Exactly solvable pieces for the mixed-spin (3/2, 1) Heisenberg model on the line graph of the martini lattice, J = (1, 1, 1)

Spins 3/2 (A sites) and 1 (B sites) sit on the infinite line graph of the martini lattice (a site on each of its bonds, with two sites joined if those bonds meet). Its 2D cell has six sites (A1 to A3, B1 to B3), and A2(1,−1) is A2 shifted by (1,−1) cells. Each cell's twelve bonds form three symmetry classes:
class 1, J₁ = 1: A1–B1, A1–B2, A2–B1, A2–B3, A3–B2, A3–B3 (making hexagons)
class 2, J₂ = 1: B1–B2, B1–B3, B2–B3 (making triangles)
class 3, J₃ = 1: A1–A2(1,−1), A1–A3(0,−1), A2–A3(−1,0) (making triangles)
H = Σ J Sᵢ·Sⱼ counts each bond once, with ħ = 1. Bound the ground-state energy per site, e.

Decimal bounds are rounded outwards (lower ones down, upper ones up). Gaps and percentages come from the printed numbers.

Let cₖ be the mean of ⟨S·S⟩ over class k. The classes have 1, 1/2 and 1/2 bonds per site, so e = c₁ + (1/2)c₂ + (1/2)c₃. An operator inequality on a small piece, averaged over its symmetry copies, constrains c₁, c₂ and c₃ in any state. Minimizing e under such constraints gives a lower bound. A piece's sites are numbered as listed, and a sum of spins shares its letter with its quantum number.

Single bonds allow −5/2 ≤ c₁ ≤ 3/2 for spins 1 and 3/2, −2 ≤ c₂ ≤ 1 for spins 1 and 1 and −15/4 ≤ c₃ ≤ 9/4 for spins 3/2 and 3/2, so e ≥ −43/8, with the optimum c = (−5/2, −2, −15/4).

Stars.
(a) On the four-arm star {A1, B1, B2, A3(0,−1), A2(1,−1)}, K = S₂+S₃+S₄+S₅ and T = S₁+K give S₁·K = (1/2)T(T+1) − (1/2)K(K+1) − 15/8, with minimum −9 at (K, T) = (5, 7/2) (next −15/2 at (4, 5/2), then −6 at (3, 3/2)). Its bonds 1–2, 1–3 (class 1) and 1–4, 1–5 (class 3) give 2c₁ + 2c₃ ≥ −9, which the last optimum's −25/2 violates.
(b) On the four-arm star {B1, B2, B3, A1, A2}, K = S₂+S₃+S₄+S₅ and T = S₁+K give S₁·K = (1/2)T(T+1) − (1/2)K(K+1) − 1, with minimum −6 at (K, T) = (5, 4) (next −5 at (4, 3), then −4 at (3, 2)). Its bonds 1–4, 1–5 (class 1) and 1–2, 1–3 (class 2) give 2c₁ + 2c₂ ≥ −6, which the last optimum's −9 violates.
By (a) and (b), e = (1/4)(2c₁ + 2c₃) + (1/4)(2c₁ + 2c₂) ≥ −9/4 − 3/2 = −15/4, now at c = (−3/2, −3/2, −3).

Simplices.
(c) On the triangle {A1, A3(0,−1), A2(1,−1)}, T = S₁+S₂+S₃ gives S₁·S₂ + S₁·S₃ + S₂·S₃ = (1/2)T(T+1) − 45/8, with minimum −21/4 at T = 1/2 (next −15/4 at 3/2, then −5/4 at 5/2). Its three bonds of class 3 give 3c₃ ≥ −21/4, which the last optimum's −9 violates.
(d) On the triangle {B1, B2, A1}, T = S₁+S₂+S₃ gives S₁·S₂ + S₁·S₃ + S₂·S₃ = (1/2)T(T+1) − 31/8, with minimum −7/2 at T = 1/2 (next −2 at 3/2, then 1/2 at 5/2). Its bonds 1–3, 2–3 (class 1) and 1–2 (class 2) give 2c₁ + c₂ ≥ −7/2, which the last optimum's −9/2 violates.
By (c) and (d), e = (1/6)(3c₃) + (1/2)(2c₁ + c₂) ≥ −7/8 − 7/4 = −21/8, now at c = (−5/4, −1, −7/4).

Complete multipartite pieces gain nothing, as c = (−5/4, −1, −7/4) still satisfies the one inequality kept for these pieces: 2c₁ + 2c₂ ≥ −7, from equal weights on the square {B1, B2, B3, A1} (opposite corners first).

Pieces with weighted inner bonds.
(e) On the bow tie {B1, B2, A1, B3, A2}, K = S₂+S₃, L = S₄+S₅, M = K+L and T = S₁+M give 3S₁·M + 2S₄·S₅ + 2S₂·S₃ = (3/2)T(T+1) − (3/2)M(M+1) + L(L+1) + K(K+1) − 29/2, with minimum −16 at (K, L, M, T) = (1/2, 1/2, 1, 0), (1/2, 3/2, 2, 1) and (3/2, 3/2, 3, 2) (next −14 at (1/2, 5/2, 3, 2) and (3/2, 5/2, 4, 3)), up to swapping like groups of sites. Its bonds 1–3, 1–5, 2–3, 4–5 (class 1) and 1–2, 1–4 (class 2), counted with their weights, give 10c₁ + 6c₂ ≥ −16, which the last optimum's −37/2 violates.
(f) On the bow tie {A1, B1, B2, A3(0,−1), A2(1,−1)}, K = S₂+S₃, L = S₄+S₅, M = K+L and T = S₁+M give 4S₁·M + 3S₄·S₅ + 3S₂·S₃ = 2T(T+1) − 2M(M+1) + (3/2)L(L+1) + (3/2)K(K+1) − 99/4, with minimum −117/4 at (K, L, M, T) = (1, 1, 2, 1/2), (1, 2, 3, 3/2), (2, 1, 3, 3/2) and (2, 2, 4, 5/2) (next −105/4). Its bonds 1–2, 1–3 (class 1), 2–3 (class 2) and 1–4, 1–5, 4–5 (class 3), counted with their weights, give 8c₁ + 3c₂ + 11c₃ ≥ −117/4, which the last optimum's −129/4 violates.
The new optimum also rests on a piece of an earlier kind.
(g) On the two-arm star {B1, A1, A2}, K = S₂+S₃ and T = S₁+K give S₁·K = (1/2)T(T+1) − (1/2)K(K+1) − 1, with minimum −4 at (K, T) = (3, 2) (next −3 at (2, 1), then −2 at (1, 0)). Its two bonds of class 1 give 2c₁ ≥ −4, which the last optimum's −5/2 satisfies.
By (g), (e) and (f), e = (1/66)(2c₁) + (2/33)(10c₁ + 6c₂) + (1/22)(8c₁ + 3c₂ + 11c₃) ≥ −2/33 − 32/33 − 117/88 = −623/264, now at c = (−2, 2/3, −61/44).

Trial states give upper bounds.
Point the spins in a plane, with A1 at 0°, A2 at 15°, A3 at 45°, B1 at 150°, B2 at 210°, B3 at 240°, and turn them by 270° and 165° per cell along the two axes. Then c₁ = (1/2)cos 135° + (1/2)cos 150° + (1/2)cos 165°, c₂ = (1/3)cos 30° + (1/3)cos 60° + (1/3)cos 90° and c₃ = (9/4)cos 120°, so e ≤ −1.6043.
Put B1, B2 and B3 down and A1, A2 and A3 up, reversing with each step along the second axis. Then 6 of 6, 0 of 3 and 2 of 3 bonds are antiparallel, so c = (−3/2, 1, −3/4) and e ≤ −11/8 = −1.375.
On each antiparallel bond, with i up and j down, now apply exp(−2iθ SˣᵢSʸⱼ), and write s = sin θ, u = cos θ. These gates commute, and a partner of spin S shortens a site's mean spin by u^(2S). Summing 2S over a site's partners gives m = 10 (A1), 7 (A2, A3) and 6 (B1, B2, B3). With g = uᵐ⁻¹, a gated bond's ⟨S·S⟩ is multiplied by gᵢgⱼ + s(gᵢ + gⱼ), and any other's by u^(2S) for each partner that its ends don't share:
  c₁ = −u¹¹ − (1/2)u¹⁴ − (3/2)su⁵ − su⁶ − (1/2)su⁹
  c₂ = u⁶
  c₃ = (3/4)u⁸ − (3/2)u¹⁵ − (3/2)su⁶ − (3/2)su⁹
At s = 0.17, c ≈ (−1.7254, 0.9158, −0.9939) and e ≤ −1.7644.
Or isolate the bond {A1, A3(0,−1)} and the braced square {B1, B3, B2, A2}, repeated in every cell. Rotation-averaged ground states make all other bonds vanish. On {B1, B3, B2, A2}, K = S₃+S₄ and T = S₁+S₂+K give S₁·S₂ + S₁·K + S₂·K = (1/2)T(T+1) − (1/2)K(K+1) − 2, with minimum −6 at (K, T) = (5/2, 1/2). So e ≤ (−15/4 − 6)/6 = −13/8 = −1.625.

Each row keeps the pieces above it, except in the last column. Gaps run from the exact fractions above to the −1.7644 of the gated state, relative to its magnitude.
pieces added | inequalities kept for these pieces (the strongest for each left side) | e ≥ | gap | e ≥ from these and single bonds
single bonds | 6 | −5.3750 | 205% | −5.3750
stars | 9 | −3.7500 | 113% | −3.7500
simplices | 3 | −2.6250 | 49% | −2.6250
complete multipartite pieces | 1 | −2.6250 | 49% | −4.8750
pieces with weighted inner bonds | 68 | −2.3599 | 34% | −2.3599
The last column also rests on:
  8c₁ + 3c₂ ≥ −14, from weights 3 (1–2, 1–3, 1–4) and 2 (3–4) on the tailed triangle {B1, A2, B2, A1}
  for complete multipartite pieces, e = (1/2)c₁ + (1/2)c₃ + (1/4)(2c₁ + 2c₂) ≥ −5/4 − 15/8 − 7/4 = −39/8
  for pieces with weighted inner bonds, e = (1/99)(8c₁ + 3c₂) + (1/18)(10c₁ + 6c₂) + (1/22)(8c₁ + 3c₂ + 11c₃) ≥ −14/99 − 8/9 − 117/88 = −623/264
Of the inequalities kept in all rows together, 72 aren't printed above, as no bound in the table needs them.

So −2.3599 ≤ e ≤ −1.7644. The gated state leaves slack 0.5492 in (g), 4.2408 in (e) and 7.2613 in (f). Multiplied by 1/66, 2/33 and 1/22, that is 1.4%, 43.2% and 55.4% of the gap of 0.5955. With e ≤ −1.7644, single bonds and the lettered inequalities force −2.000 ≤ c₁ ≤ 0.111; −1.750 ≤ c₃ ≤ −0.195.

Varying J₃ alone also uses:
  8c₁ + 15c₂ ≥ −21, from weights 7 (3–4) and 4 (1–3, 1–4, 2–3, 2–4) on the braced square {B3, A1, B1, B2}
The bound is then a broken line:
J₃ | optimal c | e ≥
0 to 11/9 | (−2, 2/3, −61/44) | −5/3 − (61/88)J₃
11/9 to 2 | (−19/17, −41/51, −1217/748) | −155/102 − (1217/1496)J₃